Temple's bound by hand for the lowest Pᵉ level of charges −1, −1, +5 with masses 3, 2, ∞

Particles 1, 2 and 3 have charges −1, −1, +5 and masses 3, 2, ∞, and move in continuous space. With ħ = 1,
H = p₁²/6 + p₂²/4 − 5/r₁ − 5/r₂ + 1/r₁₂,
where r₁ and r₂ are measured from particle 3.
The Pᵉ sector has L = 1 and even parity. It has no s orbitals, so its continuum starts at E∞ = −9.375, the 2p energy of the pair (1, 3). Enclose its lowest level E₁ with a single exponential, relative to the binding energy B = E∞ − E₁.

Bounds are rounded outwards (lower ones down, upper ones up). Gaps and the final percentages come from the printed numbers.

The next level. Removing the positive term 1/r₁₂ lowers the first levels to −15.625 (2p2p), −12.1527… (2p3p) and −10.9375 (2p4p). On 2p2p and 2p3p, r₁₂ has the matrix D ≈ [0.61183, −0.15411; −0.15411, 1.3035], and by Cauchy–Schwarz 1/r₁₂ is at least the operator that is D⁻¹ on them and 0 elsewhere (Bazley's projection). Adding D⁻¹ to their energies gives [−13.9404, 0.1992; 0.1992, −11.3620], with eigenvalues −13.956 and −11.347. 2p4p and the higher states stay put, so, rounding down, E₂ ≥ −11.35. With no level in between, (H − E₁)(H + 11.35) ≥ 0, which is Temple's E₁ ≥ ⟨H⟩ − σ²/(−11.35 − ⟨H⟩) for a state with ⟨H⟩ < −11.35 and variance σ².

An uncorrelated function. Take φ = A exp(−7.4r₁ − 4.6r₂), with wⱼ = xⱼ + iyⱼ, A = w₁z₂ − z₁w₂ and θᵢ the angle at particle i:
Hφ/φ = −173/12 − 1/(15r₁) − 0.4/r₂ + 1/r₁₂.
Here ⟨1/r₁⟩ = 3.7, ⟨1/r₂⟩ = 2.3 and ⟨1/r₁₂⟩ ≈ 1.83287, so ⟨H⟩ ≈ −14.41667 − 0.24667 − 0.92000 + 1.83287 = −13.75047, which rounds up to −13.7504. Also ⟨1/r₁₂²⟩ ≈ 4.19203, ⟨1/r₁²⟩ = 1369/75, ⟨1/(r₁r₁₂)⟩ ≈ 7.22095, ⟨1/r₂²⟩ = 529/75 and ⟨1/(r₂r₁₂)⟩ ≈ 4.92235. The covariances of 1/r₁, 1/r₂ and 1/r₁₂ are
[4.56, 0, 0.439; 0, 1.76, 0.707; 0.439, 0.707, 0.833].
Weighted by the coefficients in Hφ/φ, the diagonal gives 0.020 + 0.282 + 0.833 and the cross terms −0.624, so σ² ≈ 0.511. Subtracting 0.511/2.4004 gives −13.964 ≤ E₁ ≤ −13.7504.

A correlated function. Take φ = A exp(−7.4r₁ − 4.8r₂ + 0.3r₁₂):
Hφ/φ ≈ −14.924167 − 1/(15r₁) − 0.2/r₂ + 0.5/r₁₂ + 0.74 cos θ₁ + 0.72 cos θ₂.
Here ⟨1/r₁⟩ ≈ 3.622107, ⟨1/r₂⟩ ≈ 2.279916, ⟨1/r₁₂⟩ ≈ 1.771351, ⟨cos θ₁⟩ ≈ 0.5192840 and ⟨cos θ₂⟩ ≈ 0.8005628, so ⟨H⟩ ≈ −14.924167 − 0.241474 − 0.455983 + 0.885676 + 0.384270 + 0.576405 = −13.775273, which rounds up to −13.77527. The covariances of 1/r₁, 1/r₂, 1/r₁₂, cos θ₁ and cos θ₂ are
[4.432, −0.02751, 0.4401, −0.2915, 0.1834; −0.02751, 1.766, 0.6785, 0.1834, −0.1679; 0.4401, 0.6785, 0.7655, −0.05683, −0.08762; −0.2915, 0.1834, −0.05683, 0.1421, −0.02368; 0.1834, −0.1679, −0.08762, −0.02368, 0.05514].
Weighted by the coefficients in Hφ/φ, the diagonal gives 0.0197 + 0.0706 + 0.1914 + 0.0778 + 0.0286 and the cross terms −0.2909, so σ² ≈ 0.0972. Subtracting 0.0972/2.42527 gives −13.8154 ≤ E₁ ≤ −13.77527.

For scale, a separate calculation with 91 Hylleraas terms gives −13.7824586 ≤ E₁ ≤ −13.7824556, whose upper end gives B ≈ 4.41. These are several choices of exp(−αr₁ − βr₂ + γr₁₂), some tuned on a coarse grid:
choice | α, β, γ | E₁ ≤ | σ² | E₁ ≥ | gap/B
hydrogenic | 7.5, 5, 0 | −13.6786 | 0.930 | −14.078 | 0.091
tuned for ⟨H⟩ at γ = 0 | 7.2, 4.4, 0 | −13.7573 | 0.575 | −13.997 | 0.054
tuned for Temple at γ = 0 | 7.4, 4.6, 0 | −13.7504 | 0.511 | −13.964 | 0.048
tuned for ⟨H⟩ | 7.4, 4.6, 0.25 | −13.7761 | 0.149 | −13.8376 | 0.014
tuned for Temple | 7.4, 4.8, 0.3 | −13.77527 | 0.0972 | −13.8154 | 0.0091
exact cusps | 7.5, 5, 0.6 | −13.7562 | 0.327 | −13.893 | 0.031

One more term, ψ = (1 + t f) A exp(−7.4r₁ − 4.8r₂ + 0.3r₁₂), with t chosen for the lower bound:
f | t | E₁ ≤ | σ² | E₁ ≥ | gap/B
r₁₂² | −0.032 | −13.7732 | 0.0979 | −13.8137 | 0.0092
r₁r₂ cos θ₃ | 0.093 | −13.77608 | 0.0885 | −13.8126 | 0.0083
(r₁ − r₂)² | 0.13 | −13.7796 | 0.0550 | −13.8023 | 0.0051
r₁r₂ | −0.14 | −13.7726 | 0.0863 | −13.8083 | 0.0081
r₁ | −0.06 | −13.77477 | 0.0928 | −13.8131 | 0.0087
(r₁₂ − r₂) | 0.032 | −13.7746 | 0.0955 | −13.8140 | 0.0089
The table leaves out f = r₁₂, r₂ and r₂², each of which removes under 3% of the lower bound's error. For f = (r₁ − r₂)², in Lehmann's form, E₁ ≥ −11.35 + ‖(H + 11.35)ψ‖²/⟨ψ|H + 11.35|ψ⟩ ≈ −11.35 − (5.9791 + 1.1818t + 1.7973t²)/(2.4253 + 0.68275t − 0.048255t²), which at t = 0.13 is at least −13.8023.

Measured from −13.7824556, that function's upper bound is 0.065% of B higher and its lower bound 0.45% lower, against 42% without repulsion. Bazley's small matrix itself gives E₁ ≥ −13.96, which is 4.0% lower.